Beyond T2 with three-electron density matrices: fluorodiacetylene (C₄HF) with C4–F at 1.9 Å, (8e, 8o)

The model geometry is linear, with these bond lengths in Å: C1–C2 1.20; C2–C3 1.36; C3–C4 1.20; C4–F 1.28; C1–H 1.05. From there C4–F is set to 1.9 Å, the pieces moving rigidly. H is the Coulomb Hamiltonian of 8 electrons in the 8 natural orbitals of a ¹A₁ CASSCF/6-31G solution, with 13 inner orbitals (9 a₁, 2 b₁, 2 b₂) kept full. This finite model is defined by its integrals in double precision, and its lower bounds say nothing about the continuum.

Orbitals (C2v labels; main atomic weights):
1 (a₁): σ(C3–C4); C4 2s 33%, C3 2p 30%, C3 2s 20%
2 (b₁), 3 (b₂): π(C3–C4); C4 2p 50%, C3 2p 48%
4 (a₁): σ(C4–F); F 2p 60%, C4 2p 24%
5 (a₁): σ*(C4–F); F 2p 40%, C4 2p 31%
6 (b₁), 7 (b₂): π*(C3–C4); C4 2p 49%, C3 2p 46%
8 (a₁): σ*(C3–C4); C3 2s 41%, C4 2p 24%, C4 2s 21%

The determinant Φ with occupations |22220000⟩ lies at −251.0929 hartree. E is H's lowest singlet eigenvalue, in millihartree (mEh) from there, and −E will be called the correlation energy. How much of the gap that the two-electron conditions leave do the four three-electron conditions close, and which of them matter?

Energy bounds are rounded outwards (lower ones down, upper ones up). The gaps and percentages that follow come from the printed numbers, except the last sentence's shares, which are rounded to add up to 100%.

⟨H⟩ is linear in the one- and two-electron density matrices (the moments), so its minimum under conditions that every state obeys is a lower bound, here certified in interval arithmetic. The minimizing moments are called the optimum. With annihilators a, occupations n = a†a and their total N, ⟨B†B⟩ ≥ 0 for any linear combination B of monomials aa (D), a†a† (Q) or a†a (G). For aaa (T1) or a†aa (T2), the three-electron terms cancel in ⟨B†B + BB†⟩ ≥ 0. The moments are spin-invariant, and obey the sum rules ⟨X(N − 8)⟩ = ⟨XS_z⟩ = 0 for X = 1 or a†a.

Full CI (492 ¹A₁ functions) gives a state Ψ with the leading weights |22220000⟩ 0.818, |22202000⟩ 0.095, |21120110⟩ 0.017, |20220200⟩ 0.015, |22020020⟩ 0.015, |21211100⟩ 0.0060. Ψ proves E ≤ −205.7517 and is numerically exact, so a lower bound's gap to that is its own slack. With two-electron moments alone:
conditions | E ≥ | gap | gap over −E | seconds
DQG | −226.7 | 20.9483 | 10% | 0.2
DQG+T1 | −213.91 | 8.1583 | 4.0% | 0.3
DQG+T1+T2 | −207.101 | 1.3493 | 0.66% | 2.1

T1 and T2 each ask only that a sum of two squares be positive. With three-electron moments as further unknowns, each square can be held positive alone: ⟨B†B⟩ ≥ 0 for B of type aaa (D3) and a†a†a† (Q3), which add up to T1, and a†aa (E3) and a†a†a (F3), which add up to T2. The sum rules, now also with X = a†a†aa, tie the 56 electron triples to the 28 pairs. The unknowns grow from 352 to 4,488, and the new conditions are matrices of these sizes, by spatial symmetry.
operators | a₁ | a₂ | b₁ | b₂
D3, Q3, spin 1/2 | 52 | 32 | 42 | 42
D3, Q3, spin 3/2 | 12 | 16 | 14 | 14
E3, F3, spin 1/2 | 160 | 96 | 128 | 128
E3, F3, spin 3/2 | 64 | 48 | 56 | 56

Each line below adds some of them to DQG+T1+T2. An eigenvalue is the least value of a condition's mean square over B with coefficients of norm 1, and the last column has those below −10⁻⁵ of the conditions left out, at the optimum found. That optimum is uncertified. Its three-electron moments do not enter ⟨H⟩ and need not be unique, so one violated inequality can sometimes be mended at no cost, even where the whole condition cannot.
added | E ≥ | gap over −E | share of the DQG+T1+T2 gap closed | seconds | eigenvalues
D3 and Q3 | −207.097 | 0.65% | 0.3% | 57 | E3 −0.0070, F3 −0.0076
E3 | −206.196 | 0.22% | 67% | 58 | D3 −0.00005, Q3 −0.00064, F3 −0.0013
F3 | −206.235 | 0.23% | 64% | 55 | D3 −0.0011, Q3 −0.00004, E3 −0.0019
E3 and F3 | −205.9042 | 0.074% | 89% | 63 | D3 −0.00005, Q3 −0.00003
all four | −205.9014 | 0.073% | 89% | 74 | –

With D3 and Q3, the optimum violates F3, for example on orbitals 2, 3 [π(C3–C4)], 4 [σ(C4–F)] and 6, 7 [π*(C3–C4)]. Take B₁ = a†₄↑a†₇↓a₃↓, B₂ = a†₄↑a†₆↓a₂↓, B₃ = a†₂↑a†₄↑a₆↑ and B₄ = a†₃↑a†₄↑a₇↑.
rounded mean of | Ψ | optimum
B₁†B₁ = n₃↓(1−n₄↑)(1−n₇↓) = n₃↓ − n₃↓n₄↑ − n₃↓n₇↓ + n₃↓n₄↑n₇↓ | 0.1031 | 0.1035
B₂†B₂ = n₂↓(1−n₄↑)(1−n₆↓) | 0.1031 | 0.1035
B₃†B₃ = (1−n₂↑)(1−n₄↑)n₆↑ | 0.0036 | 0.0024
B₄†B₄ = (1−n₃↑)(1−n₄↑)n₇↑ | 0.0036 | 0.0024
B₁†B₂ = −(1−n₄↑)a†₃↓a†₆↓a₇↓a₂↓ | −0.0036 | −0.0014
B₁†B₃ = −(1−n₄↑)a†₂↑a†₃↓a₇↓a₆↑ | −0.0089 | −0.0071
B₁†B₄ = −(1−n₄↑)a†₃↑a†₃↓a₇↓a₇↑ | 0.0146 | 0.0158
B₂†B₃ = −(1−n₄↑)a†₂↑a†₂↓a₆↓a₆↑ | 0.0146 | 0.0158
B₂†B₄ = −(1−n₄↑)a†₂↓a†₃↑a₇↑a₆↓ | −0.0089 | −0.0071
B₃†B₄ = −(1−n₄↑)a†₃↑a†₆↑a₇↑a₂↑ | −0.0028 | −0.0008
For B = B₁ − B₂ + 4B₃ − 4B₄, the last column gives ⟨B†B⟩ = 0.1035 + 0.1035 + 16×0.0024 + 16×0.0024 + 2×0.0014 − 8×0.0071 − 8×0.0158 − 8×0.0158 − 8×0.0071 + 32×0.0008 = −0.0542, against 0.0422 in Ψ. T2 lets this pass, because the optimum's ⟨BB†⟩ is about 25, which makes up for it. Imposing this 4×4 block alone gains next to nothing.

With E3, the optimum violates F3, for example on orbitals 1 [σ(C3–C4)], 2, 3 [π(C3–C4)], 6, 7 [π*(C3–C4)] and 8 [σ*(C3–C4)]. Take B₁ = a†₃↑a†₈↑a₆↓, B₂ = a†₂↑a†₈↑a₇↓, B₃ = a†₁↑a†₂↑a₃↓ and B₄ = a†₁↑a†₃↑a₂↓.
rounded mean of | Ψ | optimum
B₁†B₁ = (1−n₃↑)n₆↓(1−n₈↑) = n₆↓ − n₃↑n₆↓ − n₆↓n₈↑ + n₃↑n₆↓n₈↑ | 0.008319 | 0.008466
B₂†B₂ = (1−n₂↑)n₇↓(1−n₈↑) | 0.008319 | 0.008466
B₃†B₃ = (1−n₁↑)(1−n₂↑)n₃↓ | 0.000532 | 0.000445
B₄†B₄ = (1−n₁↑)n₂↓(1−n₃↑) | 0.000532 | 0.000445
B₁†B₂ = −(1−n₈↑)a†₂↑a†₆↓a₇↓a₃↑ | −0.002112 | −0.002162
B₁†B₃ = a†₆↓a₈↑a₃↑a†₁↑a†₂↑a₃↓ = −a†₁↑a†₂↑a†₆↓a₈↑a₃↓a₃↑ | −0.000216 | −0.000223
B₁†B₄ = −(1−n₃↑)a†₁↑a†₆↓a₈↑a₂↓ | −0.001732 | −0.001764
B₂†B₃ = −(1−n₂↑)a†₁↑a†₇↓a₈↑a₃↓ | 0.001732 | 0.001764
B₂†B₄ = a†₇↓a₈↑a₂↑a†₁↑a†₃↑a₂↓ = −a†₁↑a†₃↑a†₇↓a₈↑a₂↓a₂↑ | 0.000216 | 0.000223
B₃†B₄ = −(1−n₁↑)a†₃↑a†₃↓a₂↓a₂↑ | −0.000026 | 0.000093
For B = B₁ + B₂ − 4B₃ + 4B₄, the last column gives ⟨B†B⟩ = 0.008466 + 0.008466 + 16×0.000445 + 16×0.000445 − 2×0.002162 + 8×0.000223 − 8×0.001764 − 8×0.001764 + 8×0.000223 − 32×0.000093 = −0.000784, against 0.006014 in Ψ. T2 lets this pass, because the optimum's ⟨BB†⟩ is about 0.82, which makes up for it. Imposing this 4×4 block alone gains next to nothing.

The optima can be compared with Ψ. In this selection, n with no arrow counts both spins, and S is an orbital's spin.
rounded mean of | Ψ | all four | DQG+T1+T2 | DQG
n₁ | 1.980 | 1.980 | 1.979 | 1.976
n₂, n₃ | 1.927 | 1.927 | 1.924 | 1.896
n₄ | 1.780 | 1.779 | 1.779 | 1.769
n₅ | 0.226 | 0.226 | 0.227 | 0.271
n₆, n₇ | 0.072 | 0.072 | 0.074 | 0.085
n₈ | 0.017 | 0.017 | 0.017 | 0.021
a†₅↑a†₅↓a₄↓a₄↑ | −0.300 | −0.300 | −0.300 | −0.298
a†₆↑a†₆↓a₂↓a₂↑ | −0.131 | −0.131 | −0.133 | −0.138
a†₈↑a†₈↓a₁↓a₁↑ | −0.038 | −0.038 | −0.038 | −0.056
S₂·S₆ | −0.013 | −0.013 | −0.012 | −0.012
S₂·S₃ | −0.009 | −0.009 | −0.009 | −0.016

So −205.9014 ≤ E ≤ −205.7517. The three-electron conditions divide the gap by about 1.3493/0.1497 = 9.0, for 35 times the run time. What is left is the sum of the certificate's squares in Ψ. In the one found, before rounding, F3 holds 54%, E3 holds 43% and the others 3%.